Proving the ground-state spin of a tetrahedral d⁶ complex as the hopping varies

The cluster has eight orbitals and 12 electrons, with model parameters in eV:
- ion A: orbitals xz, yz, xy, z² and x²−y² at ε = −14.2, with xz, yz and xy raised by 1.5; U = 4, J = 0.8
- ligand L: orbitals xz, yz and xy at ε = 0; no interaction
Each atom has Σ εᵢnᵢ + U Σ nᵢ↑nᵢ↓, plus Kanamori's (U − 5J/2)nᵢnⱼ − 2J Sᵢ·Sⱼ + J(c†ᵢ↑c†ᵢ↓cⱼ↓cⱼ↑ + h.c.) for each pair of its orbitals. The hopping −t Σσ (c†ᵢσ cⱼσ + h.c.) has t = 1 for A(xz)–L(xz), A(yz)–L(yz) and A(xy)–L(xy). Ligand orbitals are named after the d orbitals whose symmetry they share.

Let H(λ) be this Hamiltonian with every hopping multiplied by λ. E(S) is the finite model's lowest energy with 12 electrons and total spin S. Which spin is lowest at each point of 1 ≤ λ ≤ 2?

Lower bounds are rounded down, intervals where the spin is proved are rounded inwards, and those that contain a crossing outwards. Percentages come from the printed intervals.

Values on a grid prove nothing in between, but each E is a minimum of functions linear in λ, and so is concave. It therefore lies above the chord through any two lower bounds, between their points, and below the straight line ⟨H(λ)⟩ of any one trial state, whose slope is that state's hopping energy per unit λ. The lower bounds below come from verified Cholesky factorizations (the numbers of multiplets are 378 for S = 1 and 70 for S = 2; 0.4 s in all), and the lines from the lowest state at each point, rounded upwards.

λ | E(1) ≥ | line above E(1) | E(2) ≥ | line above E(2) | other spins ≥
1 | −51.6327 | −49.0393 − 2.5933λ | −52.1105 | −50.3525 − 1.7579λ | −50.2252
1.5 | −53.0568 | −48.4762 − 3.0536λ | −53.0938 | −49.8826 − 2.1407λ | −51.8812
1.54 | −53.1795 | −48.4367 − 3.0796λ | −53.1799 | −49.848 − 2.1634λ | −52.0179
2 | −54.6535 | −48.0309 − 3.3112λ | −54.2264 | −49.4825 − 2.3718λ | −53.6229

The lines above E(2) from λ = 1 and 1.5 meet at λ ≈ 1.22753, at a height of −52.5104. The nearest rival chord, under E(1), is at −52.2808 there and clears both ends too, so S = 2 on that whole interval. Between λ = 2 and 1.54, the chord under E(2) minus the line −48.0309 − 3.3112λ above E(1) goes from 0.4269 to −0.049752, which gives S = 1 from 2 down to 1.589. The points were chosen one at a time, each near the middle of a long stretch that was still open. Using every interval's chords and the lines from its two ends, they decide this much:

point added | proved | share of the range left open
1 and 2 | S = 2 on (1, 1.37); S = 1 on (1.65, 2) | 28%
1.5 | S = 2 on (1, 1.535); S = 1 on (1.548, 2) | 1.3%
1.54 | S = 2 on (1, 1.5401); S = 1 on (1.5408, 2) | 0.070%

The quintet and the triplet cross somewhere in 1.5401 ≤ λ ≤ 1.5408. At λ = 1.54 their lines' slopes are −2.1634 and −3.0796, so raising λ favours the triplet.